Raising a lower bound with T1 and T2 operators, a few at a time: 8 electrons in 6 orbitals of performic acid with its O1–C bond stretched to 2.85 Å

Performic acid (CH₂O₃, SMILES O=COO, with its heavy atoms numbered from the left), with its O1–C bond stretched from 1.20 to 2.85 Å. It lies in the xy plane. Bond lengths in Å: C–O3 1.32. We keep 8 electrons in 6 localized RHF/cc-pVDZ orbitals, and freeze the other 24. Filled in the mean field: 1 = sp(C), 2 = s(O1), 3 = pz(O1), 4 = p(O1). Empty: 5 = πz*(C–O3), 6 = p′(O1).

Let a_p and b_p remove an up and a down electron from orbital p, and E_pq = a_p†a_q + b_p†b_q. Then H = Σ h_pq E_pq + ½ Σ (pq|rs) (E_pq E_rs − δ_qr E_ps) is defined by these rounded integrals, with h_pq = h_qp and (pq|rs) = (qp|rs) = (rs|pq). Any others are set to zero. That can drop small repulsion integrals, apart from their mean field, which we add to h. With that and the rounding, this H is only a model of the active space. Energies are in millihartree.
h11 = −2489, h22 = −5253, h33 = −4584, h44 = −4578, h55 = −1871, h66 = −4557, h12 = −19, h14 = 8, h16 = 309, h24 = −4, h26 = 68, h35 = 45
(11|11) = 625, (11|22) = 230, (11|33) = 226, (11|44) = 226, (11|55) = 510, (11|66) = 251, (22|22) = 800, (22|33) = 771, (22|44) = 769, (22|55) = 177, (22|66) = 761, (33|33) = 800, (33|44) = 719, (33|55) = 175, (33|66) = 711, (44|44) = 796, (44|55) = 175, (44|66) = 710, (55|55) = 572, (55|66) = 193, (66|66) = 781
(12|12) = 3, (15|15) = 66, (16|16) = 22, (23|23) = 157, (24|24) = 157, (26|26) = 153, (34|34) = 40, (36|36) = 39, (46|46) = 39, (56|56) = 2
(11|16) = 64, (11|24) = 2, (11|26) = −32, (11|35) = 4, (22|12) = −2, (22|14) = −2, (22|16) = −71, (22|26) = 2, (22|35) = −11, (33|12) = −2, (33|14) = −2, (33|16) = −65, (33|26) = −2, (33|35) = −12, (44|12) = −2, (44|14) = −2, (44|16) = −65, (44|26) = −2, (44|35) = −10, (55|12) = −2, (55|16) = 56, (55|26) = −21, (55|35) = 4, (66|14) = −2, (66|16) = −70, (66|26) = −4, (66|35) = −9
(12|26) = −19, (13|15) = 2, (13|36) = −5, (14|46) = −5, (15|23) = 4, (15|56) = 10, (16|35) = 2, (23|25) = −3, (23|36) = −2, (24|46) = −2

E₀ is the lowest energy of this finite-basis H for 8 electrons with total spin 0. ⟨H⟩ is linear in the moments γ_pq = ⟨E_pq⟩ and Γ(pq|rs) = ⟨E_pq E_rs⟩ − δ_qr γ_ps, the spin-free one- and two-electron reduced density matrices (RDMs). As H is real, we can take the state to be real, with γ_pq = γ_qp and Γ(pq|rs) = Γ(rs|pq) = Γ(qp|sr). Minimizing ⟨H⟩ over all values of the moments that meet a chosen set of necessary conditions is a semidefinite program, and gives a lower bound (the variational 2-RDM method, or bootstrap).

Our operators are the excitations E_pq, the triplet excitations M_pq = √6 b_p†a_q, the singlet pairs S_pq = b_q a_p + b_p a_q, the triplet pairs T_pq = √6 a_q a_p, the hole pairs S† and T†, and c_p = √2 a_p and c†. The square roots only clear fractions. Averaging a state over all directions of its spin leaves γ and Γ unchanged, so we always do so, for trial states too. Then γ and Γ determine the averages of our operators' products, through ⟨a_p†a_q⟩ = γ_pq/2, ⟨a_p†b_r†b_s a_q⟩ = [2Γ(pq|rs) + Γ(ps|rq)]/6 and ⟨a_p†a_r†a_s a_q⟩ = [Γ(pq|rs) − Γ(ps|rq)]/6, and the same with a and b exchanged.

The N-representability conditions that we impose are:
- Sum rules, two for the number of electrons and one for the total spin: Σ γ_pp = 8, Σ_r Γ(pq|rr) = 7γ_pq and Σ_r Γ(pr|rq) = −2γ_pq.
- The square O†O has ⟨O†O⟩ ≥ 0 for every real combination O of the operators in a chosen basis, so that their moment matrix ⟨A†B⟩ is positive semidefinite. It has a block for each type of operator, and the constant 1 counts as type E. Complete blocks give the P (S, T), Q (S†, T†) and G (E, M) conditions.

For a cubic operator O, the three-body terms cancel in the anticommutator {O†, O} = O†O + OO†, which we take as its square. So ⟨{O†, O}⟩ ≥ 0 is one more condition on the same moments (Erdahl). Cubic operators in the basis get blocks of their own, with entries ⟨{A†, B}⟩. The blocks Ec and Ma hold the products E_pq c_r (spin 1/2) and M_pq a_r (spin 3/2), and if complete they give the T2 condition. Sc and Ta hold S_pq c_r (spin 1/2) and T_pq a_r (spin 3/2), and give T1. Not all are independent, as S_pq c_r + S_qr c_p + S_rp c_q = 0. As in the T2′ condition, block Ec can also take linear operators L′ and L″, through ⟨(O + L′)†(O + L′) + (O + L″)(O + L″)†⟩ ≥ 0. We still write this as ⟨{O†, O}⟩, counting L′ and L″ among O's terms and marking them, as in c1′ and c1″.

This H is small enough to diagonalize, so we do that first. To make a trial state, we take the main kets of the exact lowest state, and optimize and round their amplitudes. This trial state, which we don't normalize, gives an upper bound. In its kets, pq creates the singlet pair a_p†b_q† + a_q†b_p†, and pp creates a_p†b_p†.
ψ = 500|11 22 33 44⟩ − 193|11 22 44 66⟩ − 156|11 22 33 66⟩ − 58|22 33 44 55⟩ + 23|22 44 55 66⟩ + 19|22 33 55 66⟩ − 18|16 22 35 44⟩ − 15|11 33 44 66⟩ − 7|15 22 36 44⟩ + 6|11 22 35 44⟩ − 6|22 33 44 66⟩ + 4|16 22 33 44⟩ − 4|16 22 33 55⟩ − 4|16 22 44 55⟩ − 2|14 22 33 66⟩ + 2|33 44 55 66⟩ − |12 33 44 55⟩ + |26 33 44 55⟩
Its energy is U ≈ −19776.951, and its correlation energy, counted from its first ket, is 40. The orbitals hold 1.97, 2.00, 1.76, 1.84, 0.03 and 0.40 electrons. By the gap we mean U minus the lower bound, and by a gain or loss a rise or fall of the lower bound. We also use E₀ to judge our progress and decide when to stop.

We start with every linear and quadratic operator in the basis. The bound is then −19778.858.

At each step we look for single operators or small groups that would rule out the current minimizer, and shortlist them, mainly by cheap estimates that use ψ. We try each candidate by solving again, and keep the one that raises the bound most per operator. Those that we show or work through are picked afterwards: the winner, and a sample that favours large gains and violations. Choices are made before rounding, and ties or very near ties are broken arbitrarily. Gains, losses and computed bounds follow from the rounded gaps, so a very small gain or loss shows as zero. Moments, matrix entries, weights and other diagnostics are each rounded from unrounded values, so they can disagree in the last digits, or show as zero when small. Numbers are computed in floating point unless they are called proved. Proved bounds are rounded outwards, and the windows between them come from the printed numbers, as do percentages. By the minimizer we mean the optimal moments, taken near their analytic centre if they aren't unique.

The dual solution is a certificate: it writes ⟨H⟩ as the bound plus nonnegative terms, such as weighted squares. A term's slack is its value in ψ, so the slacks add up to the gap and show where the bound, or ψ, falls short. In a tight certificate, an operator's square can therefore have a large weight only if the operator nearly annihilates ψ. A certificate's split into squares isn't unique, so squares that we quote in different places can come from different splits.

Step 1. The gap is 1.907. We try 12 candidates, and show 6.
(a) The minimizer has Γ(11|16) = −0.04 (0.01 in ψ; coefficient 128 in ⟨H⟩, counting every term with this moment) and Γ(11|11) = 1.941 (1.966 in ψ). For A = S11c5, B = S16c5 and C = S66c5,
⟨{A†, A}⟩ = 8 − 8γ11 − 4γ55 + 4Γ(11|11) + 4Γ(11|55) = 0.016
⟨{A†, B}⟩ = −4γ16 + 4Γ(11|16) + 2Γ(16|55) = −0.033, ⟨{B†, B}⟩ = 4 − 2γ11 − 2γ55 − 2γ66 + Γ(11|55) + 2Γ(11|66) + 2Γ(16|61) + Γ(55|66) = 0.02
⟨{A†, C}⟩ = 4Γ(16|16) = −0.49, ⟨{B†, C}⟩ = −4γ16 + 2Γ(16|55) + 4Γ(16|66) = 0.14, ⟨{C†, C}⟩ = 8 − 4γ55 − 8γ66 + 4Γ(55|66) + 4Γ(66|66) = 6.46
So O = A + 0.4B + 0.07C has ⟨{O†, O}⟩ = −0.036, against 0.020 in ψ.
Adding S11c5, S16c5 and S66c5 gains 0.759, though none of them helps alone.
(b) The minimizer has Γ(13|13) = 0.05 (0.01 in ψ; coefficient 0 in ⟨H⟩) and γ33 = 1.749 (1.758 in ψ). For A = M31a5 and B = M13a5,
⟨{A†, A}⟩ = 3γ33 − 2Γ(11|33) + Γ(11|55) − Γ(13|31) − Γ(15|51) − 2Γ(33|55) − Γ(35|53) = −0.011
⟨{A†, B}⟩ = −3Γ(13|13) = −0.14, ⟨{B†, B}⟩ = 3γ11 − 2Γ(11|33) − 2Γ(11|55) − Γ(13|31) − Γ(15|51) + Γ(33|55) − Γ(35|53) = 0.72
So O = A + 0.2B has ⟨{O†, O}⟩ = −0.038, against 0.024 in ψ.
Adding M13a5 and M31a5 gains 0.098, and separately they gain 0.000 and 0.014.
Gains from other candidates: M13a5, M31a3 and M31a5 → 0.106; M31a5 → 0.014; S11c5, S56c1 and S66c5 → 0.669; S11c5 and S66c5 → 0.207.
We keep S11c5, S16c5 and S66c5. The new certificate has S66c5 in the square of S11c5 + 0.37 S16c5 + 0.05 S66c5, with weight 47, and its cross terms with S66c5 supply 18 of the coefficient 22 of Γ(16|16) in ⟨H⟩.

Step 2. The gap is 1.148. We try 29 candidates, and show 8.
Slack in each block or other part of the certificate, leaving out any that rounds to zero: E 0.36, M 0.14, S 0.04, S† 0.23, T† 0.02, Sc 0.36.
Terms with most slack, taking at most one from each block: the square of S11c5 + 0.37 S16c5 + 0.05 S66c5 with weight 47 has 0.36; the square of E55 + 0.96 E11 + 0.26 E16 − 1.65 + … with weight 240 has 0.17; the square of S16† + 0.96 S12† − 0.63 S11† + 0.39 S26† + … with weight 5.0 has 0.13.
(a) The minimizer has γ55 = 0.041 (0.031 in ψ). For A = S55c1,
⟨{A†, A}⟩ = 8 − 4γ11 − 8γ55 + 4Γ(11|55) + 4Γ(55|55) = −0.010
So O = A has ⟨{O†, O}⟩ = −0.010, against 0.0022 in ψ.
Adding S55c1 gains 0.212.
(b) The minimizer has Γ(16|61) = −0.360 (−0.387 in ψ; coefficient 22 in ⟨H⟩). For A = M11a6,
⟨{A†, A}⟩ = 3γ11 − 3Γ(11|11) − Γ(11|66) − 2Γ(16|61) = −0.012
So O = A has ⟨{O†, O}⟩ = −0.012, against 0.0019 in ψ.
Adding M11a6 gains 0.047.
Gains from other candidates: M11a5, M31a6 and M61a3 → 0.042; M11a6 and M61a6 → 0.053; M31a5 → 0.002; S15c6 → 0.044; S33c5 → 0.003; S56c1 → 0.044.
We keep S55c1, which takes three electrons from sp(C) and πz*(C–O3). Since S55c1 takes an electron from the nearly empty πz*(C–O3), and its adjoint puts an electron into the nearly full sp(C), both nearly annihilate ψ, and its square averages to only 0.0022 there.

Step 3. The gap is 0.936. We try 31 candidates, and show 10.
(a) The minimizer has Γ(11|16) = −0.008 (0.012 in ψ; coefficient 128 in ⟨H⟩) and Γ(11|11) = 1.953 (1.966 in ψ). For A = S11c5, B = S16c5, C = S55c3 and D = S66c5,
⟨{A†, A}⟩ = 8 − 8γ11 − 4γ55 + 4Γ(11|11) + 4Γ(11|55) = 0.0117
⟨{A†, B}⟩ = −4γ16 + 4Γ(11|16) + 2Γ(16|55) = −0.0127, ⟨{B†, B}⟩ = 4 − 2γ11 − 2γ55 − 2γ66 + Γ(11|55) + 2Γ(11|66) + 2Γ(16|61) + Γ(55|66) = 0.038
⟨{A†, C}⟩ = −4Γ(13|15) = 0.008, ⟨{B†, C}⟩ = −2Γ(13|65) − 2Γ(15|63) = 0.156, ⟨{C†, C}⟩ = 8 − 4γ33 − 8γ55 + 4Γ(33|55) + 4Γ(55|55) = 0.97
⟨{A†, D}⟩ = 4Γ(16|16) = −0.218, ⟨{B†, D}⟩ = −4γ16 + 2Γ(16|55) + 4Γ(16|66) = 0.00, ⟨{C†, D}⟩ = −4Γ(36|56) = 0.08, ⟨{D†, D}⟩ = 8 − 4γ55 − 8γ66 + 4Γ(55|66) + 4Γ(66|66) = 6.37
So O = A + 0.7B − 0.1C + 0.04D has ⟨{O†, O}⟩ = −0.0091, against 0.0055 in ψ.
Adding S55c3 gains 0.157.
(b) The minimizer has Γ(13|65) = −0.058 (−0.040 in ψ; coefficient 0 in ⟨H⟩) and γ33 = 1.746 (1.758 in ψ). For A = M31a6, B = M11a5 and C = M61a3,
⟨{A†, A}⟩ = 3γ33 − 2Γ(11|33) + Γ(11|66) − Γ(13|31) − Γ(16|61) − 2Γ(33|66) − Γ(36|63) = 0.699
⟨{A†, B}⟩ = −2Γ(13|65) − Γ(15|63) = 0.136, ⟨{B†, B}⟩ = 3γ11 − 3Γ(11|11) − Γ(11|55) − 2Γ(15|51) = 0.03
⟨{A†, C}⟩ = −3Γ(36|36) = 1.845, ⟨{B†, C}⟩ = −Γ(15|36) − 2Γ(16|35) = 0.29, ⟨{C†, C}⟩ = 3γ66 + Γ(11|33) − 2Γ(11|66) − Γ(13|31) − Γ(16|61) − 2Γ(33|66) − Γ(36|63) = 4.76
So O = A − 0.6B − 0.35C has ⟨{O†, O}⟩ = −0.040, against 0.031 in ψ.
Adding M11a5, M31a6 and M61a3 gains 0.044, though none of them helps alone.
Gains from other candidates: M33a5 and M53a5 → 0.024; M33a5, M53a5 and M65a6 → 0.025; M35a6, M51a5 and M63a5 → 0.025; M44a5 → 0.001; S11c3 → 0.020; S33c5 → 0.005; S35c6 → 0.028; S44c3 and S66c3 → 0.020.
We keep S55c3, which takes three electrons from pz(O1) and πz*(C–O3). To see why S16c5 and S55c3 go together, note that (S16c5)†|16 22 35 44⟩ = (S55c3)†|11 22 44 66⟩ and (S16c5)†|15 22 36 44⟩ = −0.5 (S55c3)†|11 22 44 66⟩. In ψ, |16 22 35 44⟩, |15 22 36 44⟩ and |11 22 44 66⟩ have amplitudes −18, −7 and −193, so they cancel in the adjoint of S16c5 − 0.075 S55c3. Its square averages to 0.0039 in ψ, against 0.012 for S16c5 alone. The new certificate has S55c3 in the square of S11c5 + 0.38 S16c5 + 0.03 S66c5 − 0.03 S55c3, with weight 69.

Step 4. The gap is 0.779. We try 30 candidates, and show 7.
Terms with most slack: the square of S11c5 + 0.38 S16c5 + 0.03 S66c5 − 0.03 S55c3 with weight 69 has 0.15; the square of M15 + 0.42 M25 − 0.41 M65 − 0.12 M51 + … with weight 10 has 0.11; the square of E55 + 0.97 E11 + 0.24 E16 − 1.76 + … with weight 139 has 0.10.
(a) The minimizer has Γ(16|61) = −0.364 (−0.387 in ψ; coefficient 22 in ⟨H⟩). For A = M11a6,
⟨{A†, A}⟩ = 3γ11 − 3Γ(11|11) − Γ(11|66) − 2Γ(16|61) = −0.012
So O = A has ⟨{O†, O}⟩ = −0.012, against 0.0019 in ψ.
Adding M11a6 gains 0.041.
(b) The minimizer has γ55 = 0.038 (0.031 in ψ) and Γ(11|11) = 1.958 (1.966 in ψ). For A = S11c5, B = S15c6, C = S16c5 and D = S66c5,
⟨{A†, A}⟩ = 8 − 8γ11 − 4γ55 + 4Γ(11|11) + 4Γ(11|55) = 0.0104
⟨{A†, B}⟩ = 2γ16 − 2Γ(11|16) + 2Γ(15|56) = 0.0003, ⟨{B†, B}⟩ = 4 − 2γ11 − 2γ55 − 2γ66 + 2Γ(11|55) + Γ(11|66) + 2Γ(15|51) + Γ(55|66) = 0.0080
⟨{A†, C}⟩ = −4γ16 + 4Γ(11|16) + 2Γ(16|55) = −0.0120, ⟨{B†, C}⟩ = −2 + γ11 + γ55 + γ66 − Γ(11|55) − Γ(11|66) − Γ(15|51) − Γ(16|61) + Γ(56|65) = −0.0148, ⟨{C†, C}⟩ = 4 − 2γ11 − 2γ55 − 2γ66 + Γ(11|55) + 2Γ(11|66) + 2Γ(16|61) + Γ(55|66) = 0.0432
⟨{A†, D}⟩ = 4Γ(16|16) = −0.198, ⟨{B†, D}⟩ = 2γ16 − 2Γ(15|56) − 2Γ(16|55) − 2Γ(16|66) = 0.015, ⟨{C†, D}⟩ = −4γ16 + 2Γ(16|55) + 4Γ(16|66) = −0.019, ⟨{D†, D}⟩ = 8 − 4γ55 − 8γ66 + 4Γ(55|66) + 4Γ(66|66) = 6.35
So O = A + 0.7B + 0.5C + 0.03D has ⟨{O†, O}⟩ = −0.0029, against 0.0027 in ψ.
Adding S15c6 gains 0.025.
(c) The minimizer has γ55 = 0.038 (0.031 in ψ). For A = S55c1 and B = S11c6,
⟨{A†, A}⟩ = 8 − 4γ11 − 8γ55 + 4Γ(11|55) + 4Γ(55|55) = 0
⟨{A†, B}⟩ = −4Γ(15|65) = 0.049, ⟨{B†, B}⟩ = 8 − 8γ11 − 4γ66 + 4Γ(11|11) + 4Γ(11|66) = 1.55
So O = A − 0.03B has ⟨{O†, O}⟩ = −0.0015, against 0.0013 in ψ.
Adding S11c6 gains 0.047.
Gains from other candidates: M15a6, M61a3 and M61a5 → 0.054; M61a5 → 0.018; S11c3 → 0.037; S44c3 and S66c3 → 0.032.
We keep S11c6, which takes three electrons from sp(C) and p′(O1). Note that S55c1|16 22 44 55⟩ = S11c6|11 22 44 66⟩. These kets have amplitudes −4 and −193 in ψ, so they cancel in S55c1 − 0.021 S11c6. Its square averages to 0.0012 in ψ, against 0.0022 for S55c1 alone. The new certificate has S11c6 in the square of S55c1 − 0.021 S11c6, with weight 46, and its cross terms with S11c6 supply 7.7 of the coefficient 20 of Γ(15|65) in ⟨H⟩.

Step 5. The gap is 0.732. We try 30 candidates, and show 8.
(a) The minimizer has Γ(16|61) = −0.361 (−0.387 in ψ; coefficient 22 in ⟨H⟩). For A = M11a6,
⟨{A†, A}⟩ = 3γ11 − 3Γ(11|11) − Γ(11|66) − 2Γ(16|61) = −0.012
So O = A has ⟨{O†, O}⟩ = −0.012, against 0.0019 in ψ.
Adding M11a6 gains 0.037.
(b) The minimizer has Γ(11|11) = 1.955 (1.966 in ψ) and γ55 = 0.038 (0.031 in ψ). For A = S11c5, B = S16c5, C = S66c5 and D = S11c3,
⟨{A†, A}⟩ = 8 − 8γ11 − 4γ55 + 4Γ(11|11) + 4Γ(11|55) = 0.01107
⟨{A†, B}⟩ = −4γ16 + 4Γ(11|16) + 2Γ(16|55) = −0.0146, ⟨{B†, B}⟩ = 4 − 2γ11 − 2γ55 − 2γ66 + Γ(11|55) + 2Γ(11|66) + 2Γ(16|61) + Γ(55|66) = 0.049
⟨{A†, C}⟩ = 4Γ(16|16) = −0.199, ⟨{B†, C}⟩ = −4γ16 + 2Γ(16|55) + 4Γ(16|66) = 0.002, ⟨{C†, C}⟩ = 8 − 4γ55 − 8γ66 + 4Γ(55|66) + 4Γ(66|66) = 6.34
⟨{A†, D}⟩ = −4γ35 + 4Γ(11|35) = 0.177, ⟨{B†, D}⟩ = 2Γ(16|35) = −0.289, ⟨{C†, D}⟩ = 0, ⟨{D†, D}⟩ = 8 − 8γ11 − 4γ33 + 4Γ(11|11) + 4Γ(11|33) = 6.96
So O = A + 0.2B + 0.03C − 0.02D has ⟨{O†, O}⟩ = −0.0010, against 0.0035 in ψ.
Adding S11c3 gains 0.048.
(c) The minimizer has Γ(55|66) = 0.047 (0.015 in ψ) and Γ(16|61) = −0.361 (−0.387 in ψ; coefficient 22 in ⟨H⟩). For A = M61a5, B = M31a6 and C = M61a3,
⟨{A†, A}⟩ = 3γ66 + Γ(11|55) − 2Γ(11|66) − Γ(15|51) − Γ(16|61) − 2Γ(55|66) − Γ(56|65) = −0.011
⟨{A†, B}⟩ = −3Γ(36|56) = 0.061, ⟨{B†, B}⟩ = 3γ33 − 2Γ(11|33) + Γ(11|66) − Γ(13|31) − Γ(16|61) − 2Γ(33|66) − Γ(36|63) = 0.69
⟨{A†, C}⟩ = Γ(11|35) − Γ(13|51) − 2Γ(35|66) − Γ(36|65) = 0.186, ⟨{B†, C}⟩ = −3Γ(36|36) = 1.81, ⟨{C†, C}⟩ = 3γ66 + Γ(11|33) − 2Γ(11|66) − Γ(13|31) − Γ(16|61) − 2Γ(33|66) − Γ(36|63) = 4.75
So O = A + 0.4B − 0.2C has ⟨{O†, O}⟩ = −0.026, against 0.013 in ψ.
Adding M31a6, M61a3 and M61a5 gains 0.057, and separately they gain 0.000, 0.000 and 0.019.
Gains from other candidates: M61a3 and M61a5 → 0.039; S15c6 → 0.021; S35c1 → 0.019; S44c3 and S66c3 → 0.033; S56c1 → 0.021.
We keep S11c3, which takes three electrons from sp(C) and pz(O1). The new certificate has S11c3 in the square of S11c5 + 0.35 S16c5 + 0.03 S66c5 − 0.006 S11c3 + …, with weight 77.

Step 6. The gap is 0.684. We try 31 candidates, and show 4.
Slack by part: E 0.21, M 0.16, S 0.04, S† 0.07, T† 0.02, Sc 0.18.
Gains from some candidates: M11a6 → 0.022; M31a6, M61a3 and M61a5 → 0.033; S35c1 → 0.017; S44c3 and S66c3 → 0.013.
A larger group can help where its members can't. So when progress is slow, we may also add many of a block's operators at once, and repeatedly drop those that the certificate needs least. Of the groups along the way that are small enough for one step (never over 14) and keep over 15% of the gain that the pruning starts with, we take the one that gains most per operator. Blocks that are hardly violated or lack fewer than four operators are left out. A dash means that the operators added gain too little to be worth pruning, or that pruning left no such group. In blocks Ec, Ma and Sc the pruning starts from only 64 of the missing operators.
block | lowest eigenvalue if complete | missing operators | gain from all | group left by pruning | its gain | per operator
Ec | −0.028 | 228 | 0.617 | E11c6, E15c5, E16c1, E22c1, E33c6, E36c3, E44c6, E46c4, E55c6, E64c4, E66c6, c1′ | 0.016 | 0.0013
Ma | −0.029 | 90 | 0.234 | M11a6, M21a2, M21a6, M22a5, M31a2 | 0.049 | 0.010
Sc | −0.034 | 83 | 0.208 | S44c3, S56c1, S56c3, S66c3 | 0.065 | 0.016
We keep M11a6, which takes two electrons from sp(C) and p′(O1) and puts one into sp(C).

Step 7. The gap is 0.662. We try 30 candidates, and show 8.
(a) The minimizer has Γ(55|66) = 0.049 (0.015 in ψ) and Γ(16|61) = −0.366 (−0.387 in ψ; coefficient 22 in ⟨H⟩). For A = M61a5, B = M31a6 and C = M61a3,
⟨{A†, A}⟩ = 3γ66 + Γ(11|55) − 2Γ(11|66) − Γ(15|51) − Γ(16|61) − 2Γ(55|66) − Γ(56|65) = −0.003
⟨{A†, B}⟩ = −3Γ(36|56) = 0.037, ⟨{B†, B}⟩ = 3γ33 − 2Γ(11|33) + Γ(11|66) − Γ(13|31) − Γ(16|61) − 2Γ(33|66) − Γ(36|63) = 0.698
⟨{A†, C}⟩ = Γ(11|35) − Γ(13|51) − 2Γ(35|66) − Γ(36|65) = 0.135, ⟨{B†, C}⟩ = −3Γ(36|36) = 1.825, ⟨{C†, C}⟩ = 3γ66 + Γ(11|33) − 2Γ(11|66) − Γ(13|31) − Γ(16|61) − 2Γ(33|66) − Γ(36|63) = 4.77
So O = A + 0.7B − 0.3C has ⟨{O†, O}⟩ = −0.027, against 0.024 in ψ.
Adding M31a6, M61a3 and M61a5 gains 0.022, and separately they gain 0.000, 0.000 and 0.001.
(b) The minimizer has γ55 = 0.038 (0.031 in ψ). For A = S55c1, B = S35c1 and C = S11c6,
⟨{A†, A}⟩ = 8 − 4γ11 − 8γ55 + 4Γ(11|55) + 4Γ(55|55) = 0.0008
⟨{A†, B}⟩ = −4γ35 + 2Γ(11|35) + 4Γ(35|55) = −0.0037, ⟨{B†, B}⟩ = 4 − 2γ11 − 2γ33 − 2γ55 + Γ(11|33) + Γ(11|55) + 2Γ(33|55) + 2Γ(35|53) = 0.031
⟨{A†, C}⟩ = −4Γ(15|65) = 0.035, ⟨{B†, C}⟩ = −2Γ(13|65) − 2Γ(15|63) = 0.11, ⟨{C†, C}⟩ = 8 − 8γ11 − 4γ66 + 4Γ(11|11) + 4Γ(11|66) = 1.53
So O = A + 0.2B − 0.04C has ⟨{O†, O}⟩ = −0.0016, against 0.0018 in ψ.
Adding S35c1 gains 0.021.
(c) The minimizer has Γ(16|61) = −0.366 (−0.387 in ψ; coefficient 22 in ⟨H⟩). For A = M11a6 and B = M55a6,
⟨{A†, A}⟩ = 3γ11 − 3Γ(11|11) − Γ(11|66) − 2Γ(16|61) = 0
⟨{A†, B}⟩ = −Γ(11|55) − 2Γ(15|51) = 0.0059, ⟨{B†, B}⟩ = 3γ55 − 3Γ(55|55) − Γ(55|66) − 2Γ(56|65) = 0.015
So O = A − 0.3B has ⟨{O†, O}⟩ = −0.0022, against 0.00067 in ψ.
Adding M55a6 gains 0.011.
Gains from other candidates: M31a3 and M31a5 → 0.015; M33a5 and M53a5 → 0.011; M61a5 → 0.001; S13c5 → 0.013; S35c6 → 0.019.
We keep S35c1, which takes three electrons from sp(C), pz(O1) and πz*(C–O3). Since S35c1 takes an electron from the nearly empty πz*(C–O3), and its adjoint puts an electron into the nearly full sp(C), both nearly annihilate ψ, and its square averages to only 0.012 there. The new certificate has S35c1 in the square of S55c1 + 0.07 S35c1 − 0.03 S11c6, with weight 47.

Step 8. The gap is 0.641. We try 48 candidates, and show 4.
Gains from some candidates: M55a6 → 0.009; M61a3 and M61a5 → 0.010; S33c5, S44c3 and S66c3 → 0.017; S44c3 and S66c3 → 0.012.
We again add many operators at once and prune them. In blocks Ec, Ma and Sc the pruning starts from only 64 of the missing operators.
block | lowest eigenvalue if complete | missing operators | gain from all | group left by pruning | its gain | per operator
Ec | −0.031 | 228 | 0.574 | E11c4, E43c3, E46c6, E66c4, c4′ | 0.009 | 0.0018
Ma | −0.027 | 89 | 0.197 | M22a5, M31a2, M33a6, M44a6, M55a6 | 0.043 | 0.0086
Sc | −0.031 | 82 | 0.166 | S15c2, S56c2 | 0.028 | 0.014
We keep S15c2 and S56c2.

In tables, O combines the new operators, and perhaps some already in the basis, so that its square has a negative average at the minimizer.

Step 9. The gap is 0.613. We try 48 candidates, and show 7.
add | O | ⟨{O†, O}⟩ | in ψ | gain
M31a3, M31a5, M61a6 | M31a5 + 0.5 M31a3 − 0.5 M61a6 | −0.023 | 0.0023 | 0.022
M55a6 | M11a6 − 0.4 M55a6 | −0.0027 | 0.00046 | 0.015
S33c5, S44c3, S66c3 | S66c3 + 0.4 S33c5 + 0.3 S44c3 + 0.2 S66c5 | −0.029 | 0.028 | 0.020
S36c1 | S11c5 + 0.5 S16c5 − 0.05 S36c1 − 0.03 S55c3 + 0.03 S66c5 | −0.00046 | 0.0022 | 0.018
S36c2 | S15c2 + 0.3 S56c2 + 0.05 S36c2 + 0.02 S55c3 | −0.00058 | 0.0016 | 0.016
S44c3, S66c3 | S66c3 + 0.3 S44c3 + 0.04 S66c5 | −0.015 | 0.015 | 0.014
S56c3 | S55c1 + 0.2 S56c3 | −0.0019 | 0.0019 | 0.005
We keep S36c1, which takes three electrons from sp(C), pz(O1) and p′(O1). The new certificate has S36c1 in the square of S11c5 + 0.41 S16c5 − 0.1 S15c2 − 0.016 S36c1 + …, with weight 72.

Step 10. The gap is 0.595. We try 48 candidates, and show 12.
(a) The minimizer has Γ(66|66) = 0.386 (0.396 in ψ) and γ66 = 0.4021 (0.3990 in ψ). For A = S66c3, B = S44c3 and C = S33c5,
⟨{A†, A}⟩ = 8 − 4γ33 − 8γ66 + 4Γ(33|66) + 4Γ(66|66) = 0.600
⟨{A†, B}⟩ = 4Γ(46|46) = −1.971, ⟨{B†, B}⟩ = 8 − 4γ33 − 8γ44 + 4Γ(33|44) + 4Γ(44|44) = 6.40
⟨{A†, C}⟩ = −4Γ(36|56) = 0.050, ⟨{B†, C}⟩ = −4Γ(34|54) = 0.03, ⟨{C†, C}⟩ = 8 − 8γ33 − 4γ55 + 4Γ(33|33) + 4Γ(33|55) = 0.99
So O = A + 0.3B − 0.1C has ⟨{O†, O}⟩ = −0.0085, against 0.015 in ψ.
Adding S33c5, S44c3 and S66c3 gains 0.017, and separately they gain 0.001, 0.000 and 0.000.
(b) The minimizer has Γ(16|61) = −0.367 (−0.387 in ψ; coefficient 22 in ⟨H⟩) and Γ(55|66) = 0.05 (0.01 in ψ). For A = M11a6, B = M31a5 and C = M55a6,
⟨{A†, A}⟩ = 3γ11 − 3Γ(11|11) − Γ(11|66) − 2Γ(16|61) = 0
⟨{A†, B}⟩ = −2Γ(13|56) − Γ(16|53) = −0.0006, ⟨{B†, B}⟩ = 3γ33 − 2Γ(11|33) + Γ(11|55) − Γ(13|31) − Γ(15|51) − 2Γ(33|55) − Γ(35|53) = 0.004
⟨{A†, C}⟩ = −Γ(11|55) − 2Γ(15|51) = 0.0059, ⟨{B†, C}⟩ = Γ(13|56) + 2Γ(16|53) = 0.008, ⟨{C†, C}⟩ = 3γ55 − 3Γ(55|55) − Γ(55|66) − 2Γ(56|65) = 0.013
So O = A + 0.7B − 0.6C has ⟨{O†, O}⟩ = −0.0080, against 0.00070 in ψ.
Adding M31a5 and M55a6 gains 0.017, and separately they gain 0.000 and 0.014.
(c) The minimizer has Γ(16|61) = −0.367 (−0.387 in ψ; coefficient 22 in ⟨H⟩). For A = M11a6 and B = M55a6,
⟨{A†, A}⟩ = 3γ11 − 3Γ(11|11) − Γ(11|66) − 2Γ(16|61) = 0
⟨{A†, B}⟩ = −Γ(11|55) − 2Γ(15|51) = 0.0059, ⟨{B†, B}⟩ = 3γ55 − 3Γ(55|55) − Γ(55|66) − 2Γ(56|65) = 0.013
So O = A − 0.4B has ⟨{O†, O}⟩ = −0.0026, against 0.00046 in ψ.
Adding M55a6 gains 0.014.
Gains from other candidates: M11a3 and M61a5 → 0.007; M31a3 and M31a5 → 0.006; M44a6 → 0.000; M51a3 → 0.005; M61a5 → 0.003; S15c6 → 0.001; S35c6 → 0.006; S44c3 and S66c3 → 0.013; S55c4 → 0.005.
We keep M55a6, which takes two electrons from πz*(C–O3) and p′(O1) and puts one into πz*(C–O3).

Step 11. The gap is 0.581. We try 48 candidates, and show 10.
Terms with most slack: the square of S11† − 0.41 S16† + 0.12 S55† − 0.1 S35† + … with weight 32 has 0.14; the square of S11c5 + 0.42 S16c5 − 0.03 S55c3 + 0.03 S66c5 + … with weight 73 has 0.10.
(a) The minimizer has γ55 = 0.036 (0.031 in ψ). For A = S55c1 and B = S35c6,
⟨{A†, A}⟩ = 8 − 4γ11 − 8γ55 + 4Γ(11|55) + 4Γ(55|55) = 0.0011
⟨{A†, B}⟩ = 2Γ(16|53) = 0.0101, ⟨{B†, B}⟩ = 4 − 2γ33 − 2γ55 − 2γ66 + 2Γ(33|55) + Γ(33|66) + 2Γ(35|53) + Γ(55|66) = 0.050
So O = A − 0.2B has ⟨{O†, O}⟩ = −0.00094, against 0.0018 in ψ.
Adding S35c6 gains 0.008.
(b) The minimizer has Γ(35|66) = −0.029 (0.000 in ψ; coefficient −18 in ⟨H⟩) and γ66 = 0.403 (0.399 in ψ). For A = S66c3, B = S33c5, C = S44c3 and D = S66c5,
⟨{A†, A}⟩ = 8 − 4γ33 − 8γ66 + 4Γ(33|66) + 4Γ(66|66) = 0.606
⟨{A†, B}⟩ = −4Γ(36|56) = 0.047, ⟨{B†, B}⟩ = 8 − 8γ33 − 4γ55 + 4Γ(33|33) + 4Γ(33|55) = 1.00
⟨{A†, C}⟩ = 4Γ(46|46) = −1.973, ⟨{B†, C}⟩ = −4Γ(34|54) = 0.028, ⟨{C†, C}⟩ = 8 − 4γ33 − 8γ44 + 4Γ(33|44) + 4Γ(44|44) = 6.40
⟨{A†, D}⟩ = −4γ35 + 4Γ(35|66) = −0.221, ⟨{B†, D}⟩ = 4Γ(36|36) = −2.44, ⟨{C†, D}⟩ = 0, ⟨{D†, D}⟩ = 8 − 4γ55 − 8γ66 + 4Γ(55|66) + 4Γ(66|66) = 6.38
So O = A + 0.3B + 0.3C + 0.16D has ⟨{O†, O}⟩ = −0.020, against 0.023 in ψ.
Adding S33c5, S44c3 and S66c3 gains 0.015, and separately they gain 0.002, 0.000 and 0.001.
(c) The minimizer has γ66 = 0.403 (0.399 in ψ) and Γ(66|66) = 0.390 (0.396 in ψ). For A = S66c3 and B = S44c3,
⟨{A†, A}⟩ = 8 − 4γ33 − 8γ66 + 4Γ(33|66) + 4Γ(66|66) = 0.6059
⟨{A†, B}⟩ = 4Γ(46|46) = −1.9733, ⟨{B†, B}⟩ = 8 − 4γ33 − 8γ44 + 4Γ(33|44) + 4Γ(44|44) = 6.400
So O = A + 0.3B has ⟨{O†, O}⟩ = −0.0021, against 0.011 in ψ.
Adding S44c3 and S66c3 gains 0.011, and separately they gain 0.000 and 0.001.
Gains from other candidates: M11a3, M61a3 and M61a5 → 0.010; M31a5 → 0.003; M31a6, M61a3 and M61a5 → 0.015; M35a6 → 0.003; M53a6 → 0.006; M61a6 → 0.001; S13c5 → 0.006.
We keep S35c6, which takes three electrons from pz(O1), πz*(C–O3) and p′(O1).

Step 12. The gap is 0.573. We try 31 candidates, and show 7.
add | O | ⟨{O†, O}⟩ | in ψ | gain
M31a3, M31a5 | M31a5 + 0.6 M31a3 | −0.016 | 0.0053 | 0.009
M33a6 | M11a6 + 0.3 M33a6 | −0.00088 | 0.00025 | 0.000
M53a6 | M11a6 − 0.4 M55a6 − 0.05 M53a6 | −0.00067 | 0.0017 | 0.004
S13c6 | S11c5 + 0.5 S16c5 − 0.07 S13c6 − 0.06 S36c1 − 0.03 S55c3 + 0.03 S66c5 | −0.0010 | 0.0026 | 0.025
S16c3 | S11c5 + 0.5 S16c5 + 0.06 S16c3 − 0.03 S55c3 + 0.03 S66c5 | −0.00093 | 0.0024 | 0.025
S33c5, S44c3, S66c3 | S66c3 + 0.4 S33c5 + 0.3 S44c3 + 0.2 S66c5 | −0.024 | 0.028 | 0.047
S56c1 | S11c5 − 0.7 S56c1 − 0.1 S36c1 − 0.03 S55c3 + 0.03 S66c5 | −0.0020 | 0.0048 | 0.004
We keep S13c6, which takes three electrons from sp(C), pz(O1) and p′(O1).

Step 13. The gap is 0.548. We try 48 candidates, and show 11.
(a) The minimizer has γ66 = 0.4014 (0.3990 in ψ) and Γ(66|66) = 0.391 (0.396 in ψ). For A = S66c3, B = S44c3, C = S11c3 and D = S66c5,
⟨{A†, A}⟩ = 8 − 4γ33 − 8γ66 + 4Γ(33|66) + 4Γ(66|66) = 0.6142
⟨{A†, B}⟩ = 4Γ(46|46) = −1.9760, ⟨{B†, B}⟩ = 8 − 4γ33 − 8γ44 + 4Γ(33|44) + 4Γ(44|44) = 6.400
⟨{A†, C}⟩ = 4Γ(16|16) = −0.164, ⟨{B†, C}⟩ = 4Γ(14|14) = 0.05, ⟨{C†, C}⟩ = 8 − 8γ11 − 4γ33 + 4Γ(11|11) + 4Γ(11|33) = 6.94
⟨{A†, D}⟩ = −4γ35 + 4Γ(35|66) = −0.151, ⟨{B†, D}⟩ = 0, ⟨{C†, D}⟩ = 0, ⟨{D†, D}⟩ = 8 − 4γ55 − 8γ66 + 4Γ(55|66) + 4Γ(66|66) = 6.40
So O = A + 0.31B + 0.02C + 0.02D has ⟨{O†, O}⟩ = −0.0025, against 0.0094 in ψ.
Adding S44c3 and S66c3 gains 0.021, and separately they gain 0.000 and 0.001.
(b) The minimizer has Γ(55|66) = 0.048 (0.015 in ψ) and Γ(16|61) = −0.368 (−0.387 in ψ; coefficient 22 in ⟨H⟩). For A = M61a5, B = M31a6 and C = M61a3,
⟨{A†, A}⟩ = 3γ66 + Γ(11|55) − 2Γ(11|66) − Γ(15|51) − Γ(16|61) − 2Γ(55|66) − Γ(56|65) = 0.000
⟨{A†, B}⟩ = −3Γ(36|56) = 0.023, ⟨{B†, B}⟩ = 3γ33 − 2Γ(11|33) + Γ(11|66) − Γ(13|31) − Γ(16|61) − 2Γ(33|66) − Γ(36|63) = 0.713
⟨{A†, C}⟩ = Γ(11|35) − Γ(13|51) − 2Γ(35|66) − Γ(36|65) = 0.101, ⟨{B†, C}⟩ = −3Γ(36|36) = 1.837, ⟨{C†, C}⟩ = 3γ66 + Γ(11|33) − 2Γ(11|66) − Γ(13|31) − Γ(16|61) − 2Γ(33|66) − Γ(36|63) = 4.77
So O = A + 0.8B − 0.3C has ⟨{O†, O}⟩ = −0.020, against 0.032 in ψ.
Adding M31a6, M61a3 and M61a5 gains 0.010, though none of them helps alone.
Gains from other candidates: M31a5 and M61a6 → 0.003; M33a5 and M53a5 → 0.006; M33a5, M53a5 and M65a6 → 0.006; M33a6 → 0.000; M41a4 → 0.000; M44a6 → 0.000; S13c5 → 0.006; S15c3 → 0.006; S22c3, S44c3 and S66c3 → 0.023.
We keep S44c3 and S66c3. The new certificate has S44c3 in the square of S11c5 + 0.42 S16c5 + 0.09 S66c3 + 0.03 S44c3 + …, with weight 72.

Step 14. The gap is 0.527. We try 48 candidates, and show 7.
add | O | ⟨{O†, O}⟩ | in ψ | gain
E41c6, E61c4, E64c1 | E41c6 − 0.3 E61c4 − 0.3 E64c1 | −0.0054 | 0.039 | 0.000
M31a6, M61a3, M61a5 | M61a5 + 0.8 M31a6 − 0.3 M61a3 | −0.017 | 0.032 | 0.007
M33a4, M34a5, M43a5 | M34a5 + 0.8 M43a5 − 0.7 M33a4 | −0.031 | 0.0083 | 0.007
M45a6, M64a5 | M64a5 + 0.3 M45a6 | −0.012 | 0.056 | 0.001
S13c5 | S55c1 − 0.8 S13c5 − 0.6 S35c1 | −0.0058 | 0.0030 | 0.007
S15c3 | S55c1 + 0.8 S15c3 | −0.0045 | 0.0020 | 0.007
S22c3, S33c5 | S66c3 + 0.306 S44c3 + 0.15 S33c5 + 0.075 S66c5 + 0.026 S22c3 + 0.02 S11c3 | −0.00024 | 0.0068 | 0.005
We keep S13c5, which takes three electrons from sp(C), pz(O1) and πz*(C–O3).

At steps 9 and 11 we also tried adding many operators at once and pruning them, but got no better small group. With 18 operators added, the bound is −19777.471 and the gap is 0.520. We stop here, after trying two more steps and undoing them, because they gain little per operator. The first one's best candidate, S55c4, would gain only 0.006. Adding many operators at once and pruning them gives no better small group.

Gains from completing one block: Ec → 0.453; Ma → 0.102; Sc → 0.049; Ta → 0.000.
Completing every cubic block would leave a gap of 0.062.

Call an orbital full if it holds over 1.5 electrons in ψ, empty if under 0.5, and otherwise half-full. This is what the bound loses when a whole class of operators is taken out of the basis, leaving aside the constant and any linear operators:
block | takes electrons from | puts them into | operators | loss
Ma | empty, full | full | 1 | 0.035
Ma | empty, empty | empty | 1 | 0.013
Sc | full, full, full | – | 2 | 0.043
Sc | empty, full, full | – | 7 | 1.383
Sc | empty, empty, full | – | 6 | 1.083
Sc | empty, empty, empty | – | 1 | 1.050

The sum-of-squares certificate for the conditions that we chose, rounded to rational numbers and verified in exact arithmetic, proves E₀ ≥ −19777.471. These are some of its main squares:
weight | operator | slack
160 | S22† + 0.25 S33† + 0.25 S44† + 0.2 S66† + … | 0.01
121 | E55 + 0.96 E11 + 0.27 E16 − 1.77 + … | 0.08
89 | S55 + 0.12 S11 + 0.05 S16 + … | 0.01
34 | S11† − 0.39 S16† + 0.12 S55† − 0.08 S35† + … | 0.13
73 | S11c5 + 0.43 S16c5 + 0.09 S66c3 + 0.03 S66c5 + … | 0.09
39 | S15c2 + 0.25 S56c2 − 0.05 S16c5 + 0.03 S55c3 + … | 0.03
Note that (S11c5)†|22 33 44 66⟩ = (S66c5)†|11 22 33 44⟩. These kets have amplitudes −6 and 500 in ψ, so they cancel in the adjoint of S11c5 + 0.012 S66c5. Its square averages to 0.00091 in ψ, against 0.0018 for S11c5 alone.

With the trial state, we have proved −19777.471 ≤ E₀ ≤ −19776.950, a window of 0.521, or 1.3% of ψ's correlation energy. Our earlier diagonalization gave E₀ ≈ −19776.988, so the lower bound is off by 0.483 and the upper by 0.038.